The magnetization curve of the spin-(½, 1, ½) Heisenberg double comb

Each cell n ∈ ℤ has spins aₙ, bₙ and cₙ of lengths ½, 1 and ½ (ħ = 1), and

H = H₀ − h Sᶻ_total, with H₀ = Σₙ [bₙ·bₙ₊₁ + 0.5 (aₙ·bₙ + bₙ·cₙ)].

Bound M, the ground state's Sᶻ per cell, for h ≥ 0.

Bounds on energies, M and h are rounded outwards (lower ones down, upper ones up). Widths come from the printed bounds.

Let e(h) be the ground-state energy per cell. At h = 3.2, the translates of

K = b₁·b₂ + 0.5 a₂·b₂ + 0.5 b₁·c₁ − 3.2 aᶻ₂ − 1.6 bᶻ₁ − 1.6 bᶻ₂ − 3.2 cᶻ₁

add up to H. The lowest sectors of K begin at −3.103 for total Sᶻ = 0 (10 states), −5.264 for 1 (8), −5.587 for 2 (4) and −4.9 for 3 (1). So e(3.2) ≥ −5.587.

Below, L ≤ e comes in the same way from clusters of up to eight spins, with the best added operator that cancels between translates. These are separate certificates, which are not printed, and L(3.2) = −5.363 improves on the bound from K. A matrix-product state with ⟨H₀⟩ ≤ ε and magnetization m (both rounded safely) gives e ≤ U = ε − hm, rounded up. Reversing all spins shows that M ≥ 0 for h > 0. A ground state at h is a trial state at h′, so (h′ − h)M ≤ U(h) − L(h′), and the best h′ on each side gives the last column. A cluster certificate proves M = 2 for h > 4.562.

h | ε | m | U | L | proved M
0 | −1.8915 | 0 | −1.8915 | −2.00001 | within ±0.54
0.4 | −1.7753 | 0.6059 | −2.0176 | −2.104 | 0.04 to 1.01
0.8 | −1.6028 | 0.9077 | −2.3289 | −2.42 | 0.56 to 1.17
1.2 | −1.492 | 1.0231 | −2.7197 | −2.82 | 0.76 to 1.29
1.6 | −1.3426 | 1.1302 | −3.1509 | −3.258 | 0.91 to 1.38
2 | −1.1653 | 1.2288 | −3.6229 | −3.744 | 1.00 to 1.46
2.4 | −0.9475 | 1.3277 | −4.1339 | −4.271 | 1.09 to 1.54
2.8 | −0.6802 | 1.4305 | −4.6856 | −4.803 | 1.18 to 1.67
3.2 | −0.3606 | 1.537 | −5.279 | −5.363 | 1.27 to 1.73
3.6 | −0.0021 | 1.6425 | −5.9151 | −6.022 | 1.39 to 1.80
4 | 0.3886 | 1.7453 | −6.5926 | −6.688 | 1.53 to 1.89
4.4 | 0.9119 | 1.8695 | −7.3139 | −7.354 | 1.62 to 1.97
4.8 | 1.5 | 2 | −8.1 | −8.1 | 2

The trial magnetization rises at every step of this grid until it saturates.

At h = 2.4, the rows 1.6 and 3.2 give (−3.258 + 4.1339)/0.8 ≤ M ≤ (−4.1339 + 5.363)/0.8. That interval depends on the cluster (a run of sites in the order a₁, b₁, c₁, a₂, …) as follows.

best of up to three clusters of each length, by the sum of both L | L(1.6) | L(3.2) | M(2.4) | width, as a part of saturation | time
b₁…b₂ | −3.692 | −5.587 | 0.55 to 1.82 | 64% | 0.06 s
a₁…b₂ | −3.681 | −5.584 | 0.56 to 1.82 | 63% | 0.09 s
a₁…c₂ | −3.673 | −5.581 | 0.57 to 1.81 | 62% | 0.1 s
b₁…b₃ | −3.263 | −5.364 | 1.08 to 1.54 | 23% | 0.6 s
first table (up to 8 spins) | −3.258 | −5.363 | 1.09 to 1.54 | 23% | 4 s

The rounded table can't prove an exactly flat plateau, but it limits how wide one can be. A state of magnetization M has ⟨H₀⟩ ≥ L + hM for every row of the first table. To be a ground state it must lie at or below every trial energy, which is possible only between the fields listed here for chosen values of M.

M | ⟨H₀⟩ ≥ | lowest h | highest h
0 | −2.00001 | 0 | (−1.7753 + 2.00001)/0.6059 ≤ 0.38
1 | −1.62 | (−1.62 + 1.7753)/(1 − 0.6059) ≥ 0.39 | (−1.1653 + 1.62)/(1.2288 − 1) ≤ 1.99